Casimir bounds for Fe₁₅ as a pentagonal prism with all its sides capped

All 15 sites are Fe³⁺ (s = 5/2). H = Σ J Sᵢ·Sⱼ over 35 bonds (model values, cm⁻¹):
J = 50 on 1–2, 1–5, 2–3, 3–4, 4–5, 6–7, 6–10, 7–8, 8–9, 9–10
J = 20 on 1–11, 1–15, 2–11, 2–12, 3–12, 3–13, 4–13, 4–14, 5–14, 5–15, 6–11, 6–15, 7–11, 7–12, 8–12, 8–13, 9–13, 9–14, 10–14, 10–15
J = 10 on 1–6, 2–7, 3–8, 4–9, 5–10
Bound E₀, the lowest of its 4.7×10¹¹ energies, by splitting H into solvable pieces.

Bounds, including those in the coupled state's steps, are rounded outwards (lower ones down, upper ones up). Gaps, the slack and its shares come from the printed numbers.

If H is a sum of pieces, E₀ is at least the sum of their lowest eigenvalues. S(A) sums the spins on the sites A, so S(A)² = Σ s(s+1) + 2Σ Sᵢ·Sⱼ. Two such spins of sizes a and b, coupled to c (written a ⊗ b → c), have S(A)·S(B) = [c(c+1) − a(a+1) − b(b+1)]/2. Images are under the 20 symmetries generated by (2 5)(3 4)(7 10)(8 9)(11 15)(12 14), (1 2)(3 5)(6 7)(8 10)(12 15)(13 14) and (1 6)(2 7)(3 8)(4 9)(5 10).

Minimizing each bond, E₀ ≥ −10×50×(5/2)×(5/2 + 1) − 5×10×(5/2)×(5/2 + 1) − 20×20×(5/2)×(5/2 + 1) = −8312.5. That would need S₁·S(2,5,6,11,15) = −5×8.75 = −43.75, below its minimum −33.75.

A star is a site with some of its neighbours. A linear program shares the couplings among stars:
  20 S₁·S(2,5,11,15) ≥ −20×(5/2)×(10 + 1) = −550 [10 images]
  5 S₁·S(2,5,6) ≥ −5×(5/2)×(15/2 + 1) = −106.25 [10 images]
Pairs in several pieces get their full J: 2×20 + 2×5 = 50 on 1–2; 2×5 = 10 on 1–6 (and pairs equivalent by symmetry). So E₀ ≥ −10×550 − 10×106.25 = −6562.5. No weights do better: ⟨Sᵢ·Sⱼ⟩ = −7.5 on 1–2; −6.25 on 1–6, 1–11 (and images) obeys all such inequalities at this energy. But it makes S(1,2,11)² = 26.25 + 2×(−7.5 − 2×6.25) = −13.75, below its minimum 0.75.

Adding triangles:
  5 S₁·S(2,5,6) ≥ −5×(5/2)×(15/2 + 1) = −106.25 [10 images]
  10 S₁·S(2,5) ≥ −10×(5/2)×(5 + 1) = −150 [10 images]
  10 S(1,2,11)² ≥ 10×(1/2)×(3/2) = 7.5 [10 images]
Pairs in several pieces get their full J: 20 + 2×10 + 2×5 = 50 on 1–2; 2×5 = 10 on 1–6 (and pairs equivalent by symmetry). Subtract the squares' s(s+1) terms, 300×8.75 = 2625. So E₀ ≥ −10×106.25 − 10×150 + 10×7.5 − 2625 = −5112.5. Bicliques such as S(1,7)·S(2,6,11) gain nothing.

S(A)², S(B)² and S(A)·S(B) commute, so mixed pieces are solvable too, bonded or not:
  6.8 S₁·S(2,5,6,11,15) + 1.2 S(2,5,6,11,15)² is least at 5/2 ⊗ 13/2 → 4: 6.8×(−18.75) + 1.2×48.75 = −69 [10 images]
  −0.9 S₁·S(3,4,6,7,12) + 0.25 S(3,4,6,7,12)² is least at 5/2 ⊗ 9/2 → 7: −0.9×11.25 + 0.25×24.75 = −3.9375 [20 images]
  −0.9 S(1,2)·S(3,4,6,10) + 0.4 S(1,2)² + 0.35 S(3,4,6,10)² is least at 5 ⊗ 6 → 11: −0.9×30 + 0.4×30 + 0.35×42 = −0.3 [20 images]
  −0.6 S(1,2)·S(4,6,9,10) + 0.45 S(1,2)² + 0.15 S(4,6,9,10)² is least at 5 ⊗ 10 → 15: −0.6×50 + 0.45×30 + 0.15×110 = 0 [20 images]
  −1.2 S(1,11)·S(3,7,8,12) + 0.4 S(1,11)² + 0.6 S(3,7,8,12)² is least at 5 ⊗ 5 → 10: −1.2×25 + 0.4×30 + 0.6×30 = 0 [20 images]
  4.2 S(1,2)·S(3,5,11) + 6.1 S(1,2)² + 0.55 S(3,5,11)² is least at 2 ⊗ 15/2 → 11/2: 4.2×(−17) + 6.1×6 + 0.55×63.75 = 0.2625 [10 images]
  2.9 S₁·S(2,5) + 0.8 S(2,5)² is least at 5/2 ⊗ 4 → 3/2: 2.9×(−12.5) + 0.8×20 = −20.25 [10 images]
  −0.3 S₁·S₃ ≥ −0.3×(5/2)×(5/2) = −1.875; likewise S₁·S₄, S₂·S₄, S₂·S₅, S₃·S₅, S₆·S₈, S₆·S₉, S₇·S₉, S₇·S₁₀ and S₈·S₁₀
Pairs in several pieces get their full J: 12.2 + 2×6.8 + 2×4.2 + 2×2.9 + 2×1.2 + 2×0.9 + 2×0.8 + 4×0.7 + 4×0.5 + 4×0.3 − 2×0.9 = 50 on 1–2; 2×4.2 + 2.4 + 1.6 + 1.1 + 2×0.3 − 0.3 − 4×0.6 − 10×0.9 − 2×1.2 = 0 on 1–3; 2×6.8 + 4×1.2 + 4×0.3 − 4×0.6 − 8×0.9 = 10 on 1–6; 2×2.4 + 2×1.2 + 2×0.7 + 2×0.5 + 2×0.3 − 4×0.6 − 6×0.9 − 2×1.2 = 0 on 1–7; 6×0.7 + 6×0.5 + 2×0.3 − 6×0.6 − 2×0.9 − 2×1.2 = 0 on 1–8; 6.8 + 4.2 + 2×2.4 + 3×1.2 + 0.8 + 2×0.5 − 1.2 = 20 on 1–11; 2.4 + 1.1 + 2×0.5 − 0.9 − 3×1.2 = 0 on 1–12; 2×2.4 − 4×1.2 = 0 on 11–12 (and pairs equivalent by symmetry). Subtract the squares' s(s+1) terms, 377.5×8.75 = 3303.125. So E₀ ≥ −10×69 − 20×3.9375 − 20×0.3 + 10×0.2625 − 10×20.25 − 10×1.875 − 3303.125 = −4296.5.

Any state's mean energy bounds E₀ from above. A collinear state with 2, 3, 5, 6, 7, 9 down frustrates 1–11, 1–15, 2–3, 2–7, 4–13, 4–14, 6–7, 8–12, 8–13, 10–14, 10–15 and gives −8×312.5 − 12×125 − 4×62.5 + 62.5 + 8×125 + 2×312.5 = −2562.5. In a coupled state Sᵢ acts as gᵢS(A) (projection theorem), with g = 1 at first. Joining A to B adds the energy K times the product S(A)·S(B), where K = Σ J gᵢgⱼ over the bonds between them:
  Align S(1,3) to 5: g = 1/2.
  Align S(4,11) to 5: g = 1/2.
  Align S(5,6,12) to 15/2: g = 1/3.
  Align S(7,14) to 5: g = 1/2.
  Align S(8,10) to 5: g = 1/2.
  S(1,3) with S₂, 5 ⊗ 5/2 → 5/2: product (8.75 − 30 − 8.75)/2 = −15, K = 2×50×(1/2) = 50, energy −750; g scales by (30 − 15)/8.75 = 12/7 and −5/7.
  S(1,2,3) with S(7,14), 5/2 ⊗ 5 → 15/2: product (63.75 − 8.75 − 30)/2 = 12.5, K = 10×(−5/7)×(1/2) = −25/7, energy −625/14; g scales by (8.75 + 12.5)/63.75 = 1/3 and 2/3.
  S(8,10) with S₉, 5 ⊗ 5/2 → 5/2: product (8.75 − 30 − 8.75)/2 = −15, K = 2×50×(1/2) = 50, energy −750; g scales by (30 − 15)/8.75 = 12/7 and −5/7.
  S(4,11) with S(8,9,10), 5 ⊗ 5/2 → 15/2: product (63.75 − 30 − 8.75)/2 = 12.5, K = 10×(−5/7)×(1/2) = −25/7, energy −625/14; g scales by (30 + 12.5)/63.75 = 2/3 and 1/3.
  S(1,2,3,7,14) with S(4,8,9,10,11), 15/2 ⊗ 15/2 → 8: product (72 − 63.75 − 63.75)/2 = −27.75, K = 2×20×(2/7)×(1/3) + 2×20×(−5/21)×(1/3) + 2×50×(2/7)×(1/3) + 10×(2/7)×(2/7) + 2×20×(1/3)×(1/3) = 6800/441, energy < −427.89; g scales by 1/2 and 1/2.
  S(1,2,3,4,7…11,14) with S₁₅, 8 ⊗ 5/2 → 21/2: product (120.75 − 72 − 8.75)/2 = 20, K = 2×20×(1/7) = 40/7, energy 800/7; g scales by (72 + 20)/120.75 = 16/21 and 5/21.
  S(1,2,3,4,7…11,14,15) with S(5,6,12), 21/2 ⊗ 15/2 → 3: product (12 − 120.75 − 63.75)/2 = −86.25, K = 6680/441, energy < −1306.46; g scales by (120.75 − 86.25)/12 = 23/8 and −15/8.
  S(1…12,14,15) with S₁₃, 3 ⊗ 5/2 → 1/2: product (0.75 − 12 − 8.75)/2 = −10, K = 2×20×(46/147) + 20×(23/63) + 20×(−115/441) = 920/63, energy −9200/63.
So E₀ ≤ −2×750 − 2×625/14 − 427.89 + 800/7 − 1306.46 − 9200/63 < −3355.3, with S = 1/2.

method | certified E₀ | relative gap to −3574.0
35 bonds | ≥ −8312.5 | 133%
+ 315 stars | ≥ −6562.5 | 84%
+ 20 triangles | ≥ −5112.5 | 43%
+ 40 bicliques | ≥ −5112.5 | 43%
120 pieces as above | ≥ −4296.5 | 20%
best mixed pieces found on pairs, ≤ 6 connected sites, stars or bicliques (0.1 s) | ≥ −4275.2 | 20%
SDP, ⟨O†O⟩ ≥ 0 for O linear in the spins (10 moments, <0.1 s) | ≥ −4325.4 | 21%
SDP, O quadratic (339 moments, 0.4 s) | ≥ −3740.5 | 4.7%
collinear | ≤ −2562.5 | 28%
coupled | ≤ −3355.3 | 6.1%
matrix-product state (80 multiplets kept, S = 5/2, 17 s) | ≤ −3574.0 | 0

Uncertified ⟨Sᵢ·Sⱼ⟩, averaged over images, in the matrix-product state (coupled state in brackets): −5.59 (−4.88) on 1–2, −3.20 (−3.49) on 1–6, −1.55 (−1.85) on 1–11. The last split's slack, −3574 + 4296.5 = 722.5, divides among its pieces by how far their means in that state (from unrounded correlations) exceed their minima:
piece | mean | minimum | share with images
−1.2 S(1,11)·S(3,7,8,12) + 0.4 S(1,11)² + 0.6 S(3,7,8,12)² | 7.6 | 0 | 21%
−0.9 S(1,2)·S(3,4,6,10) + 0.4 S(1,2)² + 0.35 S(3,4,6,10)² | 5.9 | −0.3 | 17%
4.2 S(1,2)·S(3,5,11) + 6.1 S(1,2)² + 0.55 S(3,5,11)² | 12.4 | 0.2625 | 17%
−0.9 S₁·S(3,4,6,7,12) + 0.25 S(3,4,6,7,12)² | 1.0 | −3.9375 | 14%
6.8 S₁·S(2,5,6,11,15) + 1.2 S(2,5,6,11,15)² | −59.2 | −69 | 14%
−0.6 S(1,2)·S(4,6,9,10) + 0.45 S(1,2)² + 0.15 S(4,6,9,10)² | 3.5 | 0 | 10%
2.9 S₁·S(2,5) + 0.8 S(2,5)² | −15.7 | −20.25 | 6%
−0.3 S₁·S₃ | −0.5 | −1.875 | 2%
Rounding makes the shares total 101%.